Effective mass along ∇x from the ground state's density, in a body-centred tetragonal lattice with space group I4/m

In the infinite continuum, H = −∇² + (∇²√ρ)/√ρ has ground state √ρ, where

ρ = 1 − 0.25 C₁ + 0.25 C₂
C₁ = cos x cos z + cos y cos z
C₂ = cos(2x + y) cos z + cos(x − 2y) cos z

The coordinates are the phases of the reciprocal basis vectors, in which ∇² = ∂x² + ∂y² + 0.25∂z². For small k along ∇x the lowest band is φ|k|². Bound φ = m/m*, which is also a mean-field condensate's superfluid fraction at this density.

Bounds are rounded outwards (lower ones down, upper ones up). Percentages come from the printed numbers.

For periodic u, the state √ρ exp(iκ(x + u)) has energy κ²J, where J = ⟨ρ|∇(x + u)|²⟩ is a mean over the cell. The best u is exact to order κ², so φ = min J. Subdividing the cell proves 0.34 ≤ ρ ≤ 1.66, so φ ≥ 0.34. By Cauchy–Schwarz, any conserved current also gives a lower bound. A uniform one gives φ ≥ 1/⟨1/ρ⟩ ≥ 0.92, and straight streamlines (Leggett) the mean of each line's harmonic mean, φ ≥ 0.94. At fixed x, ρ averages to 1, so no u(x) improves on φ ≤ 1.

Any u has a residual r = ∇·ρ∇(x + u), and correcting it would lower J by exactly ⟨r (−∇·ρ∇)⁻¹ r⟩. Replacing ρ there by its extremes puts the minimum between J − R/0.34 and J − R/1.66, where R = ⟨r (−∇²)⁻¹ r⟩. These 27 waves are needed, with −∇²f = tf:

wave | t | mean square
f₁ = sin x cos z | 1.25 | 1/4
f₂ = sin(2x + y) cos z | 5.25 | 1/4
f₃ = sin(x − 2y) cos z | 5.25 | 1/4
f₄ = sin(x + y) | 2 | 1/2
f₅ = sin(x − y) | 2 | 1/2
f₆ = sin(x + y) cos 2z | 3 | 1/4
f₇ = sin(x − y) cos 2z | 3 | 1/4
f₈ = sin 2x | 4 | 1/2
f₉ = sin 2y | 4 | 1/2
f₁₀ = sin 2x cos 2z | 5 | 1/4
f₁₁ = sin 2y cos 2z | 5 | 1/4
f₁₂ = sin(2x + 2y) | 8 | 1/2
f₁₃ = sin(2x − 2y) | 8 | 1/2
f₁₄ = sin(2x + 2y) cos 2z | 9 | 1/4
f₁₅ = sin(2x − 2y) cos 2z | 9 | 1/4
f₁₆ = sin(3x + y) | 10 | 1/2
f₁₇ = sin(3x − y) | 10 | 1/2
f₁₈ = sin(x + 3y) | 10 | 1/2
f₁₉ = sin(x − 3y) | 10 | 1/2
f₂₀ = sin(3x + y) cos 2z | 11 | 1/4
f₂₁ = sin(3x − y) cos 2z | 11 | 1/4
f₂₂ = sin(x + 3y) cos 2z | 11 | 1/4
f₂₃ = sin(x − 3y) cos 2z | 11 | 1/4
f₂₄ = sin(4x + 2y) | 20 | 1/2
f₂₅ = sin(2x − 4y) | 20 | 1/2
f₂₆ = sin(4x + 2y) cos 2z | 21 | 1/4
f₂₇ = sin(2x − 4y) cos 2z | 21 | 1/4

∇x·∇C₁ = −f₁ and ∇x·∇C₂ = −2 f₂ − f₃. So u = 0 has r = 0.25 f₁ − 0.5 f₂ − 0.25 f₃ and R = 0.25²×(1/4)/1.25 + 0.5²×(1/4)/5.25 + 0.25²×(1/4)/5.25 ≈ 0.02738, giving 0.919 ≤ φ ≤ 0.984, which gains nothing from below. Next vary u in f₁, f₂ and f₃.

−∇·(C₁∇f₁) = (1/4) f₄ + (1/4) f₅ + (3/8) f₆ + (3/8) f₇ + (1/2) f₈ + (5/8) f₁₀
−∇·(C₂∇f₁) = (1/4) f₄ + (1/8) f₆ + (1/8) f₁₁ + (1/2) f₁₃ + (5/8) f₁₅ + (3/4) f₁₆ + (7/8) f₂₀
−∇·(C₁∇f₂) = (3/4) f₄ + (7/8) f₆ + f₈ + (9/8) f₁₀ + (3/2) f₁₂ + (13/8) f₁₄ + (7/4) f₁₆ + (15/8) f₂₀
−∇·(C₂∇f₂) = (5/4) f₁₇ + (5/4) f₁₈ + (11/8) f₂₁ + (11/8) f₂₂ + (5/2) f₂₄ + (21/8) f₂₆
−∇·(C₁∇f₃) = (3/4) f₅ + (7/8) f₇ − f₉ − (9/8) f₁₁ + (3/2) f₁₃ + (13/8) f₁₅ + (7/4) f₁₉ + (15/8) f₂₃
−∇·(C₂∇f₃) = (5/4) f₁₇ − (5/4) f₁₈ + (11/8) f₂₁ − (11/8) f₂₂ + (5/2) f₂₅ + (21/8) f₂₇

With coefficients c₁, c₂ and c₃, J = 1 − 0.125 c₁ + 0.25 c₂ + 0.125 c₃ + 0.3125 c₁² + 1.3125 c₂² + 1.3125 c₃². Near its minimum, u = 0.2 f₁ − 0.1 f₂ − 0.05 f₃ has J ≈ 0.97266 and
r = 0.025 f₂ + 0.0125 f₃ − 0.01875 f₄ + 0.003125 f₅ − 0.009375 f₆ + 0.0078125 f₇ + 0.0125 f₉ + 0.003125 f₁₀ + 0.0078125 f₁₁ − 0.0375 f₁₂ − 0.04375 f₁₃ − 0.040625 f₁₄ − 0.0515625 f₁₅ − 0.08125 f₁₆ + 0.046875 f₁₇ + 0.015625 f₁₈ − 0.021875 f₁₉ − 0.090625 f₂₀ + 0.0515625 f₂₁ + 0.0171875 f₂₂ − 0.0234375 f₂₃ + 0.0625 f₂₄ + 0.03125 f₂₅ + 0.065625 f₂₆ + 0.0328125 f₂₇.
Then R ≈ 0.00142 (its largest parts being 23% from f₁₆, 13% from f₂₀ and 8.4% from f₁₃), so 0.9684 ≤ φ ≤ 0.9719. The best u has the symmetry of ∇x·∇ρ, and all such waves up to a cutoff give:

symmetrized waves in u | J ≤ | φ ≥ | φ ≤ | width/(1 − φ) | time
16 with t ≤ 5.25 | 0.9726 | 0.9690 | 0.9718 | 9.7% | 1 ms
36 with t ≤ 10 | 0.9718 | 0.9702 | 0.9715 | 4.5% | 4 ms
82 with t ≤ 17.25 | 0.97140 | 0.97081 | 0.97128 | 1.6% | 2 ms
182 with t ≤ 29.25 | 0.971161 | 0.971124 | 0.971154 | 0.10% | 5 ms
408 with t ≤ 51.25 | 0.9711477 | 0.9711430 | 0.9711467 | 0.013% | 17 ms

So 1.0297105 ≤ m*/m ≤ 1.0297145. Second order in ρ − 1 gives 1 − 0.02738, which is provably too high, by about 5.1% of 1 − φ. Along ∇z, φ lies in [0.9920, 0.9921], so that direction is lighter.

Changing the modulation gives:

ρ | second order | certified φ
1 − 0.125 C₁ + 0.125 C₂ | 0.9932 | [0.9930, 0.9931]
1 + 0.25 C₂ | 0.9851 | [0.9847, 0.9848]
1 − 0.25 C₁ | 0.9875 | [0.9872, 0.9873]